Certified bond orders and charges of a C₁₀H₈ dication with two pentagons in the Hubbard model

The neutral parent is C₁₀H₈, with the SMILES [CH2]C1=CC2=CC([CH2])=CC2=C1. Its 10 carbons, numbered in that order, have one π orbital each, and the 11 bonds are 1–2–…–7, 8–9–10, 2–10, 4–9 and 6–8. The Hamiltonian is H = −t Σ hᵢⱼ + U Σ nᵢ↑nᵢ↓, where hᵢⱼ = Σσ (c†ᵢσ cⱼσ + h.c.) hops along a bond. Here t = 1 and U = 6, so energies are in units of t.

Consider the lowest state of this finite lattice model with eight π electrons and total spin S = Sᶻ = 0, or the equal mixture if there are several. We bound its expectation values of 11 local operators X, such as h₁₂, n₁, n₁↑n₁↓ and S₁·S₂. A bond's order is ⟨hᵢⱼ⟩/2.

Bounds are rounded outwards (lower ones down, upper ones up, after a tiny safety margin that can shift even round values). Ratios and percentages come from the printed numbers.

The Hückel levels are −2.414, −1.732, −1 (twice), 0 (twice), 0.414, 1.732 and 2 (twice), so eight free electrons close a shell below a gap of 1.000. A Lanczos vector of spin 0 over 44,100 determinants shows that the lowest singlet has ⟨H⟩ ≤ −6.9651, against −5.3682 for the best determinant found, a correlation energy of 1.5969. So that singlet's ⟨X⟩ lies between the least and greatest values over all moments that obey its ceiling on ⟨H⟩, make ⟨A†B⟩ a positive semidefinite matrix, and have ⟨A†Z⟩ = 0 for Z = Σnᵢ − 8 and the total Sᶻ and S⁺. They are also invariant under spin rotations and the four permutations of the atoms that preserve H. A and B run over 1, cᵢσ, nᵢ, nᵢ↑nᵢ↓, cᵢ↑cᵢ↓ and the spins Sᵢ and the families below, together with adjoints, spin-rotated images and i ↔ j.

level | added | moments | ⟨H⟩ ≥ | room under the ceiling | room/correlation energy | seconds for all X
1 | nᵢ↓cᵢ↑ on the 10 atoms | 156 | −8.5315 | 1.5664 | 98% | 1.7
2 | Sᶻᵢcⱼ↑ + S⁻ᵢcⱼ↓ on the 11 bonds; Sᶻᵢcₖ↑ + S⁻ᵢcₖ↓ on the 16 pairs i, k two bonds apart | 672 | −7.4447 | 0.4796 | 30% | 17
3 | c†ᵢσ cⱼσ′ and cᵢσ cⱼσ′ on the 11 bonds; nᵢcⱼ↑ on the 11 bonds; three-site density matrices, ρ ⪰ 0 on the 16 connected triples; S⁺ᵢcⱼ↓ on the 11 bonds | 1350 | −7.3356 | 0.3705 | 23% | 68
4 | stationarity conditions, ⟨[H, A†B]⟩ = 0, true of any eigenstate, for A and B of the form cᵢ↑ or nᵢ↓cᵢ↑ | 1375 | −7.3261 | 0.3610 | 23% | 76

Each end of each interval on ⟨X⟩ has its own verified certificate.

X | free electrons | level 1 | level 2 | level 3 | level 4 | symmetry-averaged trial state
h₁₂ | 1.404 | [−0.22, 1.69] | [0.35, 1.42] | [0.426, 1.373] | [0.518, 1.132] | 1.019
h₂₃ | 0.964 | [0.11, 1.26] | [0.47, 1.07] | [0.508, 1.038] | [0.567, 0.948] | 0.721
h₃₄ | 1.214 | [0.20, 1.34] | [0.52, 1.19] | [0.577, 1.154] | [0.637, 1.052] | 0.915
h₄₉ | 0.773 | [−0.82, 1.67] | [−0.20, 1.30] | [−0.047, 1.240] | [0.056, 1.068] | 0.611
h₁₂ − h₄₉ | 0.631 | [−1.29, 2.03] | [−0.54, 1.24] | [−0.456, 1.067] | [−0.257, 0.895] | 0.408
n₁ | 0.533 | [0.24, 1.17] | [0.52, 1.05] | [0.568, 1.032] | [0.680, 0.966] | 0.846
n₃ | 0.693 | [0.52, 1.06] | [0.62, 0.94] | [0.639, 0.922] | [0.698, 0.867] | 0.772
n₁↑n₁↓ | 0.071 | [−0.001, 0.184] | [−0.001, 0.098] | [−0.001, 0.088] | [0.004, 0.051] | 0.021
n₄↑n₄↓ | 0.277 | [−0.01, 0.24] | [0.000, 0.146] | [0.002, 0.136] | [0.020, 0.091] | 0.054
S₁·S₂ | −0.185 | [−0.73, 0.73] | [−0.58, 0.08] | [−0.552, 0.030] | [−0.508, 0.010] | −0.363
S₄·S₉ | −0.056 | [−0.73, 0.73] | [−0.51, 0.17] | [−0.448, 0.147] | [−0.421, 0.139] | −0.085

Level 2 proves that atom 3 has a positive π charge. Level 4 proves that the interaction lowers ⟨n₁↑n₁↓⟩ and that atom 1 has a positive π charge. No level proves that bond 1–2 has a higher order than 4–9 or that the interaction lowers ⟨S₁·S₂⟩, as in the trial state. Subtracting level 4's intervals of h₁₂ and h₄₉ would give [−0.550, 1.076], 1.41 times as wide as bounding the difference itself. Stationarity narrows the intervals by 6% for S₄·S₉ up to 47% for n₁↑n₁↓.

A worse trial state raises the ceiling. At level 3 the interval for h₄₉ then grows like this:

ceiling raised by | room | interval | width/√room
0 | 0.3705 | [−0.047, 1.240] | 2.1
0.4 | 0.7705 | [−0.404, 1.468] | 2.1
1 | 1.3705 | [−0.770, 1.689] | 2.1
6 | 6.3705 | [−1.934, 2.001] | 1.6

From the first row to the third, the width goes as the room to the power 0.49, near the ½ expected if the least energy at fixed ⟨X⟩ is quadratic in ⟨X⟩.